Testing six moments of two qubits

X, Y, Z are Pauli matrices. Does any state have these means?
  (a) ⟨X₂⟩ = 0.7, ⟨Z₁⟩ = −0.6, ⟨X₁X₂⟩ = 0.1, ⟨X₁Z₂⟩ = 0.8, ⟨Y₁Y₂⟩ = −0.8, ⟨Z₁X₂⟩ = −1
  (b) ⟨X₂⟩ = 1, ⟨Z₁⟩ = 0.8, ⟨X₁X₂⟩ = 0.6, ⟨X₁Z₂⟩ = 0, ⟨Y₁Y₂⟩ = 0.2, ⟨Z₁X₂⟩ = 0.8
  (c) ⟨X₂⟩ = −1, ⟨Z₁⟩ = 0.6, ⟨X₁X₂⟩ = 0.8, ⟨X₁Z₂⟩ = 0, ⟨Y₁Y₂⟩ = 0, ⟨Z₁X₂⟩ = −0.6
  (d) ⟨X₂⟩ = 0.6, ⟨Z₁⟩ = 0.6, ⟨X₁X₂⟩ = 0, ⟨X₁Z₂⟩ = −0.8, ⟨Y₁Y₂⟩ = −0.8, ⟨Z₁X₂⟩ = 1

(a) For A = x₁·X₁ + x₂·Z₁ + x₃·X₁X₂ + x₄·iY₁X₂ + x₅·iZ₁Y₂ with real x, every state has ⟨A†A⟩ = xᵀMx ≥ 0. Here Mᵢⱼ is the real part of ⟨Oᵢ†Oⱼ⟩, for the operators O in A:
  M₁₁ = 1; M₁₂ = 0; M₁₃ = ⟨X₂⟩; M₁₄ = −⟨Z₁X₂⟩; M₁₅ = ⟨Y₁Y₂⟩
  M₂₂ = 1; M₂₃ = 0; M₂₄ = ⟨X₁X₂⟩; M₂₅ = 0
  M₃₃ = 1; M₃₄ = −⟨Z₁⟩; M₃₅ = 0
  M₄₄ = 1; M₄₅ = −⟨X₁Z₂⟩
  M₅₅ = 1
With the given numbers, M = [[1, 0, 0.7, 1, −0.8], [0, 1, 0, 0.1, 0], [0.7, 0, 1, 0.6, 0], [1, 0.1, 0.6, 1, −0.8], [−0.8, 0, 0, −0.8, 1]]. No principal 2 × 2 minor is negative. Completing squares,
  10xᵀMx = (1/10)(10x₂ + x₄)² + (2/5)(−4x₁ − 4x₄ + 5x₅)² + (1/10)(7x₁ + 10x₃ + 6x₄)² − (1/10)(6x₁ + x₄)² + (23/10)x₁².

The squared forms are independent, so a negative coefficient makes xᵀMx negative for some x, and no state has these means. For example, A = 3X₁ − 2X₁X₂ + 2iZ₁Y₂ demands 17 − 12⟨X₂⟩ + 12⟨Y₁Y₂⟩ ≥ 0, but 17 − 12·0.7 + 12·(−0.8) = −1.

(b) With the given numbers, M = [[1, 0, 1, −0.8, 0.2], [0, 1, 0, 0.6, 0], [1, 0, 1, −0.8, 0], [−0.8, 0.6, −0.8, 1, 0], [0.2, 0, 0, 0, 1]]. Completing squares,
  5xᵀMx = (1/5)(5x₂ + 3x₄)² + (1/5)(x₁ + 5x₅)² + (1/5)(−5x₁ − 5x₃ + 4x₄)² − (1/5)x₁².

No state has these means: A = 4X₁ − Z₁ − 3X₁X₂ + 2iY₁X₂ − iZ₁Y₂ demands 31 − 24⟨X₂⟩ − 16⟨Z₁X₂⟩ − 8⟨Y₁Y₂⟩ − 4⟨X₁X₂⟩ + 12⟨Z₁⟩ + 4⟨X₁Z₂⟩ ≥ 0, but 31 − 24 − 16·0.8 − 8·0.2 − 4·0.6 + 12·0.8 = −0.2.

(c) With the given numbers, M = [[1, 0, −1, 0.6, 0], [0, 1, 0, 0.8, 0], [−1, 0, 1, −0.6, 0], [0.6, 0.8, −0.6, 1, 0], [0, 0, 0, 0, 1]]. Completing squares,
  5xᵀMx = 5x₅² + (1/5)(5x₂ + 4x₄)² + (1/5)(5x₁ − 5x₃ + 3x₄)².

No square has a negative coefficient, which proves nothing by itself. But the means are those of 2|↑↑⟩ − 2|↑↓⟩ − |↓↑⟩ + |↓↓⟩ (with Z = 1 on ↑), of squared norm 10.

(d) With the given numbers, M = [[1, 0, 0.6, −1, −0.8], [0, 1, 0, 0, 0], [0.6, 0, 1, −0.6, 0], [−1, 0, −0.6, 1, 0.8], [−0.8, 0, 0, 0.8, 1]]. Completing squares,
  5xᵀMx = 5x₂² + (1/5)(3x₁ + 5x₃ − 3x₄)² + (1/5)(4x₁ − 4x₄ − 5x₅)².

The means pass, and are those of 2|↑↑⟩ + 2|↑↓⟩ − |↓↑⟩ + |↓↓⟩, of squared norm 10.